Two-electron density-matrix bounds for doublet Mg₂⁻ at 4.6 Å, (5e, 8o)

The bond is stretched from 3.14 to 4.6 Å. H is the Coulomb Hamiltonian of 5 electrons in the 8 natural orbitals of a ²B₂u CASSCF/cc-pVTZ solution, with 10 inner orbitals (3 ag, 1 b₂g, 1 b₃g, 3 b₁u, 1 b₂u, 1 b₃u) kept full. This finite model is defined by its integrals in double precision, and its lower bounds say nothing about the continuum.

Orbitals (D2h labels; main atomic weights):
1 (ag): σ; Mg 3s 99%
2 (b₁u): σ*; Mg 3s 97%
3 (b₂u): π; Mg 3p 85%, non-valence 15%
4 (ag): σ; Mg 3p 98%
5 (b₃u): π; Mg 3p 97%
6 (b₂g): π*; Mg 3p 98%
7 (b₁u): σ*; Mg 3p 96%
8 (b₃g): π*; Mg 3p 99%

The determinant Φ with occupations |22100000⟩ and unpaired spins up lies at −399.2033 hartree. E is H's lowest doublet eigenvalue, in millihartree (mEh) from there, and −E will be called the correlation energy. How closely does each positivity condition bound E, and what does it forbid?

Energy bounds are rounded outwards (lower ones down, upper ones up). The gaps and percentages that follow come from the printed numbers, and are rounded down where marked ≥.

⟨H⟩ is linear in the one- and two-electron density matrices (the moments), so its minimum under conditions that every state obeys is a lower bound, here certified in interval arithmetic. The minimizing moments are called the optimum. With annihilators a, occupations n = a†a and their total N, ⟨B†B⟩ ≥ 0 for any linear combination B of monomials aa (D), a†a† (Q) or a†a (G). For aaa (T1) or a†aa (T2), the three-electron terms cancel in ⟨B†B + BB†⟩ ≥ 0. With S_z = S = 1/2, the sum rules are ⟨X(N↑ − 3)⟩ = ⟨X(N↓ − 2)⟩ = ⟨XS₊⟩ = 0 for X = 1 or a†a. They fix 3 ↑↑, 6 ↑↓ and 1 ↓↓ electron pairs, and 10, 30 and 15 hole pairs. The 480 distinct moments fill blocks of these sizes.
operators | Ag | B₁g | B₂g | B₃g | Au | B₁u | B₂u | B₃u
D, Q, ΔS_z = 0 | 12 | 4 | 8 | 8 | 4 | 12 | 8 | 8
D, Q, ΔS_z = ±1 | 2 | 2 | 4 | 4 | 2 | 6 | 4 | 4
G, ΔS_z = 0 | 24 | 8 | 16 | 16 | 8 | 24 | 16 | 16
G, ΔS_z = ±1 | 12 | 4 | 8 | 8 | 4 | 12 | 8 | 8
T1, ΔS_z = ±1/2 | 32 | 24 | 28 | 28 | 24 | 32 | 28 | 28
T1, ΔS_z = ±3/2 | 6 | 8 | 7 | 7 | 8 | 6 | 7 | 7
T2, ΔS_z = ±1/2 | 112 | 72 | 92 | 92 | 72 | 112 | 92 | 92
T2, ΔS_z = ±3/2 | 32 | 24 | 28 | 28 | 24 | 32 | 28 | 28

H couples Φ by V = 62 mEh to a function with occupations |11101100⟩ that lies Δ = 566 above it, so those two alone reach about Δ/2 − √(V² + Δ²/4) = −6.7. Full CI (126 ²B₂u functions) gives a state Ψ with the leading weights |22100000⟩ 0.871, |11101100⟩ 0.027, |11110010⟩ 0.022, |20120000⟩ 0.0098, |02120000⟩ 0.0090, |20100200⟩ 0.0078 and occupations 1.884, 1.859, 0.999, 0.072, 0.060, 0.056, 0.041, 0.030. Ψ proves E ≤ −51.048 and is numerically exact, so a lower bound's gap to that is its own slack. Among cheaper upper bounds, CISD (31 functions) gives −48.0, CISDT (77 functions) gives −48.3 and CISDTQ (118 functions) gives −51.043, with excitations counted by orbital occupations.

In the ladder, Pauli caps each spin orbital at one electron. An eigenvalue is the least value of a condition's mean square over B with coefficients of norm 1, and the last column has those below −10⁻⁵ of the next two conditions, at each optimum.
conditions | E ≥ | gap | gap over −E | seconds | eigenvalues
D | −701 | 649.952 | 1273% | 0.3 | Q −1.5, G −3.8
D+Pauli | −568 | 516.952 | 1013% | 0.3 | Q −0.98, G −2.7
DQ | −295 | 243.952 | 478% | 0.3 | G −1.2, T1 −0.42
DG | −61.00 | 9.952 | 19% | 0.5 | Q −0.017, T1 −0.028
DQG | −59.54 | 8.492 | 17% | 0.6 | T1 −0.015, T2 −0.040
DQG+T1 | −57.30 | 6.252 | 12% | 1.3 | T2 −0.025
DQG+T2 | −51.311 | 0.263 | 0.52% | 6.2 | –
DQG+T1+T2 | −51.311 | 0.263 | 0.52% | 6.0 | –

D alone lets orbital 2 [σ*] hold 2.46 electrons, and Pauli closes 20% of the D gap.

The D+Pauli optimum violates Q, for example on orbitals 1 [σ] and 2 [σ*]. Take B₁ = a†₂↑a†₂↓ and B₂ = a†₁↑a†₁↓.
rounded mean of | Ψ | D+Pauli
B₁†B₁ = (1−n₂↑)(1−n₂↓) = 1 − n₂↑ − n₂↓ + n₂↑n₂↓ | 0.039 | 0.497
B₂†B₂ = (1−n₁↑)(1−n₁↓) = 1 − n₁↑ − n₁↓ + n₁↑n₁↓ | 0.030 | 0.445
B₁†B₂ = a₂↓a₂↑a†₁↑a†₁↓ = a†₁↑a†₁↓a₂↓a₂↑ | 0.030 | −1.404
In the last column the cross term's size exceeds the Cauchy–Schwarz limit √(0.497×0.445) = 0.470. For B = B₁ + B₂, ⟨B†B⟩ = 0.497 + 0.445 − 2×1.404 = −1.866, against 0.129 in Ψ. In all, Q closes 53% of the D+Pauli gap. Imposing this 2×2 block alone gives E ≥ −459, or 40% of the gain from Q. All of Q on these 2 orbitals gives E ≥ −357, or 77% of that gain.

The DQ optimum violates G, for example on orbitals 1 [σ] and 2 [σ*]. For B = a†₂↑a₁↑, B†B = n₁↑(1−n₂↑) = n₁↑ − n₁↑n₂↑ has the mean 0.067 in Ψ, but −0.426 in that optimum. In all, G closes 97% of the DQ gap. Imposing this inequality alone gives E ≥ −293, or 0.8% of the gain from G. All of G on these 2 orbitals gives E ≥ −287, or 3.4% of that gain.

Q closes 15% of the DG gap. Its eigenvalue −0.017 at that optimum belongs to B = 0.68 a†₁↑a†₂↓ − 0.66 a†₁↓a†₂↑ + 0.18 a†₃↑a†₈↓ + 0.12 a†₅↓a†₆↑ − 0.11 a†₅↑a†₆↓ + …

The DQG optimum violates T1, for example on orbitals 2 [σ*], 3 [π], 4 [σ] and 6, 8 [π*]. Take B₁ = a₃↑a₂↓a₂↑, B₂ = a₆↓a₆↑a₃↑, B₃ = a₈↑a₄↑a₂↓ and B₄ = a₈↑a₄↓a₂↑, with {B₂†, B₃} = {B₂†, B₄} = 0 (braces are anticommutators).
rounded mean of | Ψ | DQG
{B₁†, B₁} = n₂↑n₂↓n₃↑ + (1−n₂↑)(1−n₂↓)(1−n₃↑) = 1 − n₂↑ − n₂↓ − n₃↑ + n₂↑n₂↓ + n₂↑n₃↑ + n₂↓n₃↑ | 0.8973 | 0.9050
{B₂†, B₂} = n₃↑n₆↑n₆↓ + (1−n₃↑)(1−n₆↑)(1−n₆↓) | 0.0223 | 0.0656
{B₃†, B₃} = n₂↓n₄↑n₈↑ + (1−n₂↓)(1−n₄↑)(1−n₈↑) | 0.0434 | 0.0544
{B₄†, B₄} = n₂↑n₄↓n₈↑ + (1−n₂↑)(1−n₄↓)(1−n₈↑) | 0.0432 | 0.0218
{B₁†, B₂} = [n₃↑ + (1−n₃↑)]a†₂↑a†₂↓a₆↓a₆↑ = a†₂↑a†₂↓a₆↓a₆↑ | −0.0877 | −0.0994
{B₁†, B₃} = −[n₂↓ + (1−n₂↓)]a†₂↑a†₃↑a₈↑a₄↑ = −a†₂↑a†₃↑a₈↑a₄↑ | −0.0553 | −0.1148
{B₁†, B₄} = [n₂↑ + (1−n₂↑)]a†₂↓a†₃↑a₈↑a₄↓ = a†₂↓a†₃↑a₈↑a₄↓ | 0.0547 | 0.1053
{B₃†, B₄} = [n₈↑ + (1−n₈↑)]a†₂↓a†₄↑a₄↓a₂↑ = a†₂↓a†₄↑a₄↓a₂↑ | −0.0013 | 0.0023
For B = 2B₁ + 3B₂ + 4B₃ − 9B₄, the last column gives ⟨B†B + BB†⟩ = 4×0.9050 + 9×0.0656 + 16×0.0544 + 81×0.0218 − 12×0.0994 − 16×0.1148 − 36×0.1053 − 72×0.0023 = −0.1394, against 4.1707 in Ψ. In all, T1 closes 26% of the DQG gap. Imposing this 4×4 block alone gains next to nothing. All of T1 on these 5 orbitals gains next to nothing.

The DQG optimum violates T2, for example on orbitals 1 [σ] and 2 [σ*]. For B = a†₁↓a₂↑a₁↑, {B†, B} = n₁↑(1−n₁↓)n₂↑ + (1−n₁↑)n₁↓(1−n₂↑) = n₁↓ − n₁↑n₁↓ + n₁↑n₂↑ − n₁↓n₂↑ has the mean 0.002 in Ψ, but −0.010 in that optimum. In all, T2 closes 97% of the DQG gap. Imposing this inequality alone gives E ≥ −59.49, or 0.6% of the gain from T2. All of T2 on these 2 orbitals gives E ≥ −59.49, or 0.6% of that gain.

The DQG+T1 optimum violates T2, for example on orbitals 3 [π] and 8 [π*]. For B = a†₈↓a₈↑a₃↑, {B†, B} = n₃↑n₈↑(1−n₈↓) + (1−n₃↑)(1−n₈↑)n₈↓ = n₈↓ + n₃↑n₈↑ − n₃↑n₈↓ − n₈↑n₈↓ has the mean 0.006 in Ψ, but −0.007 in that optimum. In all, T2 closes 96% of the DQG+T1 gap. Imposing this inequality alone gives E ≥ −57.21, or 1.5% of the gain from T2. All of T2 on these 2 orbitals gives E ≥ −57.21, or 1.5% of that gain.

The optima's moments, here and above, are uncertified. In this selection, n with no arrow counts both spins, and S is an orbital's spin.
rounded mean of | Ψ | DQG+T1+T2 | DQG+T1 | DQG | DQ
n₁ | 1.884 | 1.882 | 1.865 | 1.858 | 1.118
n₂ | 1.859 | 1.856 | 1.833 | 1.823 | 1.128
n₃ | 0.999 | 0.991 | 0.933 | 0.931 | 0.132
n₄ | 0.072 | 0.076 | 0.116 | 0.117 | 0.617
n₅ | 0.060 | 0.061 | 0.076 | 0.077 | 0.689
n₆ | 0.056 | 0.056 | 0.061 | 0.065 | 0.685
n₇ | 0.041 | 0.041 | 0.047 | 0.053 | 0.498
n₈ | 0.030 | 0.037 | 0.068 | 0.076 | 0.132
a†₄↑a†₄↓a₂↓a₂↑ | −0.097 | −0.098 | −0.085 | −0.084 | 0.285
a†₄↑a†₄↓a₁↓a₁↑ | −0.094 | −0.096 | −0.104 | −0.112 | −0.404
a†₆↑a†₆↓a₂↓a₂↑ | −0.088 | −0.088 | −0.092 | −0.099 | −0.532
S₁·S₂ | −0.040 | −0.041 | −0.031 | −0.024 | 0.407
S₅·S₆ | −0.021 | −0.021 | −0.018 | −0.020 | 0.367

So −51.311 ≤ E ≤ −51.048. CISD provably holds at least 48.0/59.54 ≥ 80.6% of the correlation energy by DQG, and 48.0/51.311 ≥ 93.5% by DQG+T1+T2.